Weighted clusters for the spin-1/2 J–Q model on the ruby lattice, J = (1, 0.2), Q = 1

Spins 1/2 sit on the infinite ruby lattice (3.4.6.4). Its 2D cell has six sites (A1 to A6), and A4(0,1) is A4 shifted by (0,1) cells. Each cell's twelve bonds form two symmetry classes:
class 1, J₁ = 1: A1–A3, A1–A6, A2–A4, A2–A5, A3–A6, A4–A5 (making triangles)
class 2, J₂ = 0.2: A1–A2, A1–A4(0,1), A2–A3(−1,0), A3–A5(0,1), A4–A6(−1,0), A5–A6 (making hexagons)
H = Σ J Sᵢ·Sⱼ − Q Σ R counts each bond once, with Q = 1 and ħ = 1. Each cell has a term R on the rings A1–A2–A5–A6, A1–A3–A5(0,1)–A4(0,1) and A2–A3(−1,0)–A6(−1,0)–A4. On a ring 1–2–3–4, R = Π₁₂Π₃₄ + Π₁₄Π₂₃, with the singlet projector Πᵢⱼ = 1/4 − Sᵢ·Sⱼ. Bound the ground-state energy per site, e.

Bounds are rounded outwards (lower ones down, upper ones up). Unless stated otherwise, gaps and percentages come from the printed numbers.

Let c₁, c₂ be the means of ⟨S·S⟩ over each class and r that of ⟨R⟩ over the rings. Then e = c₁ + 0.2 c₂ − 0.5 r. One bond has S·S = −3/4, 1/4 at total spin 0, 1, with levels −0.75, 0.25 in class 1; −0.15, 0.05 in class 2. R lies between 0 and 3/2. Term by term, e ≥ −0.75 − 0.15 − (1/2) × 1.5 = −1.6500.

Any state bounds e from above. These repeat a unit along the given cell vectors, perhaps with commuting or disjoint gates on top, so that interval arithmetic can evaluate them on the infinite lattice.
optimized unit | repeated by | e ≤
18 unentangled spins | (1,1) (1,−2) | −0.3703
two 12-site clusters | (2,0) (0,2) | −0.6015
one 12-site and one 6-site cluster joined by two 4-site, two 3-site and two 2-site gates | (1,1) (1,−2) | −0.6103

For Anderson's cluster bound, spread one cell's total couplings, 6 for c₁, 1.2 for c₂ and −3 for r, over the matching terms in a cluster, to make an operator W. Averaged over its symmetry copies, ⟨W⟩ = 6e in the ground state, so e ≥ λ/6 for its lowest eigenvalue λ. The weights can be tuned, and other terms added with weights that cancel over equivalent places, since neither changes that average. These are six of 40 clusters tried with tuned weights, each the best trade-off of bound and simplicity in its size range, except III, picked as a weaker contrast:
I, A1 with two of its four neighbours and two further sites: A1, A3, A6, A2(1,0), A4(1,0)
II, A1 with two of its four neighbours and four further sites: A1, A3, A6, A2(1,0), A4(1,0), A5, A5(0,1)
III, a square with four of its six neighbours: A1, A2, A5, A6, A3(−1,0), A3(0,−1), A4(1,0), A4(0,1)
IV, A1 with its four neighbours and six further sites: A1, A3, A6, A2, A4(0,1), A5, A5(0,1), A4, A2(0,1), A2(1,0), A4(1,0)
V, A1 with its four neighbours and eight further sites: A1, A3, A6, A2, A4(0,1), A5, A5(0,1), A4, A2(0,1), A2(1,0), A4(1,0), A3(−1,0), A6(−1,1)
VI, a square with four of its six neighbours and eight further sites: A1, A2, A5, A6, A3(−1,0), A3(0,−1), A4(1,0), A4(0,1), A1(0,−1), A2(1,0), A5(0,1), A6(−1,0), A1(−1,0), A2(0,1), A5(1,0), A6(0,−1)

The table has certified lower bounds on e, with the number of free weights in brackets. The gap is from a row's best bound to the best trial state's energy, relative to 0.5478, that state's depth below the infinite-temperature energy −0.0625.
cluster | sites | bonds by class | equal weights | tuned weights | added pair terms | added four-site terms | gap | seconds
I | 5 | 4+2 | −1.1235 | −0.9492 (2) | none free | none free | 62% | <0.1
II | 7 | 4+4 | −1.0909 | −0.7555 (3) | −0.7443 (5) | −0.7406 (11) | 24% | 0.1
III | 8 | 2+6 | −1.4241 | −1.4017 (1) | none free | none free | 144% | 0.3
IV | 11 | 10+6 | −0.7810 | −0.7020 (8) | −0.7009 (20) | not run | 17% | 0.7
V | 13 | 10+8 | −0.7692 | −0.6882 (9) | −0.6847 (28) | not run | 14% | 2
VI | 16 | 14+6 | −1.0730 | −0.8148 (4) | −0.7960 (15) | not run | 34% | 26
On V, tuned weights close 51% of the gap from −0.7692 and added pair terms 2.2%. The 7 sites of II beat the 8 of III by 0.6611.

Number the sites of V from 1 to 13. Each row's terms share its weight evenly.
for | terms | equal weight | mean in a ground state of that W | tuned weight
c₁ | 1–2, 1–3 | 1.2 | −0.173 | 2.9
c₁ | 2–3 | 0.6 | −0.302 | 1.42
c₁ | 4–6, 5–7 | 1.2 | −0.306 | 0.02
c₁ | 4–8, 5–9 | 1.2 | −0.291 | 1.29
c₁ | 6–8, 7–9 | 1.2 | −0.100 | 0.85
c₁ | 10–11 | 0.6 | −0.687 | −0.48
c₂ | 1–4, 1–5 | 0.3 | −0.358 | 0.87
c₂ | 2–7, 3–6 | 0.3 | −0.431 | −0.35
c₂ | 2–10, 3–11 | 0.3 | −0.187 | −0.08
c₂ | 4–12, 5–13 | 0.3 | −0.143 | 0.76
r | 1–2–7–5, 1–4–6–3 | −2 | 0.889 | −2.16
r | 10–2–3–11 | −1 | 0.864 | −0.84
Equal weights let c₁ be −0.687 on 10–11 but −0.100 on the equivalent 6–8. Tuning gives these two terms the weights −0.48 and 0.43, and both means become −0.225 in a mixture of the tuned W's lowest states. For total Sᶻ = 1/2, 3/2, 5/2, 7/2, 9/2, W's lowest levels are −4.1306, −4.1290, −4.1274, −3.5651, −2.5171, and no other sector goes below the least of them. With these rounded weights, interval Cholesky factorization proves W ≥ −4.1307, so e ≥ −0.6885. The table's −0.6882 comes from a separate certificate, with the weights tuned to seven decimals.

That optimum still tells apart operators that the lattice makes equivalent. Added terms equalize the sets (a), (b) and (c) in turn, each the best of up to four tried, using eleven of the 19 further free weights.
set | added terms | mean just before its turn | weight
(a) | S·S on 1–12, 1–13 | 0.140 | −0.33
(a) | S·S on 4–5 | 0.144 | −0.11
(a) | S·S on 6–11, 7–10 | 0.171 | 0.34
(a) | S·S on 12–13 | 0.209 | 0.1
(b) | S·S on 1–8, 1–9 | 0.072 | 0.28
(b) | S·S on 1–10, 1–11 | 0.066 | −0.2
(b) | S·S on 2–4, 3–5 | 0.070 | 0.09
(b) | S·S on 2–6, 3–7 | 0.057 | −0.03
(b) | S·S on 2–9, 3–8 | 0.057 | −0.14
(b) | S·S on 6–12, 7–13 | 0.012 | 0
(c) | S·S on 1–6, 1–7 | 0.104 | 0.16
(c) | S·S on 2–5, 3–4 | 0.101 | −0.05
(c) | S·S on 2–11, 3–10 | 0.090 | −0.2
(c) | S·S on 8–12, 9–13 | 0.121 | 0.09
The twelve earlier weights are now 3.12, 1.49, −0.14, 1.36, 0.69, −0.52, 0.91, −0.4, −0.02, 0.71, −2.21, −0.79. With this rounding, W ≥ −4.1117, so e ≥ −0.6853, a gain of 0.0032. With unrounded weights, the three steps bring 60%, 28% and 12% of the gain. The table's −0.6847 comes from a separate certificate, with all 28 free weights tuned to seven decimals.

The best lower bound is the table's entry for V with added pair terms, whose certificate isn't printed. So −0.6847 ≤ e ≤ −0.6103, which is 0.2400 to 0.3144 below the unentangled state's −0.3703. Diagonalizing 18 sites with periods (1,1) (1,−2) gives an uncertified −0.6693.
uncertified mean | optimum of cluster V | best trial state | difference × coefficient in e
c₁ | −0.2251 | −0.2261 | −0.0010
c₂ | −0.3291 | −0.2598 | 0.0139
r | 0.7875 | 0.6646 | 0.0615
The last column adds up to 0.0744, which is cluster V's gap.

Retuning cluster V, without added terms, at other values of Q gives these bounds, beside its uncertified means:
Q | e ≥ | c₁ | c₂ | r
0.25 | −0.3954 | −0.24 | −0.31 | 0.76
0.5 | −0.4917 | −0.23 | −0.32 | 0.78
0.75 | −0.5895 | −0.23 | −0.33 | 0.79
1.25 | −0.7876 | −0.22 | −0.34 | 0.80
1.5 | −0.8875 | −0.22 | −0.35 | 0.80
2 | −1.0883 | −0.21 | −0.36 | 0.81
Used as a trial state at another Q, the original ground state has energy e + (−0.5 r)(Q − 1), which can't be below that row's bound. Since e ≤ −0.6103, Q = 2 gives r ≤ (−1.0883 + 0.6103)/(−0.5) ≤ 0.956 and Q = 0.25 gives r ≥ (−0.3954 + 0.6103)/0.375 ≥ 0.573.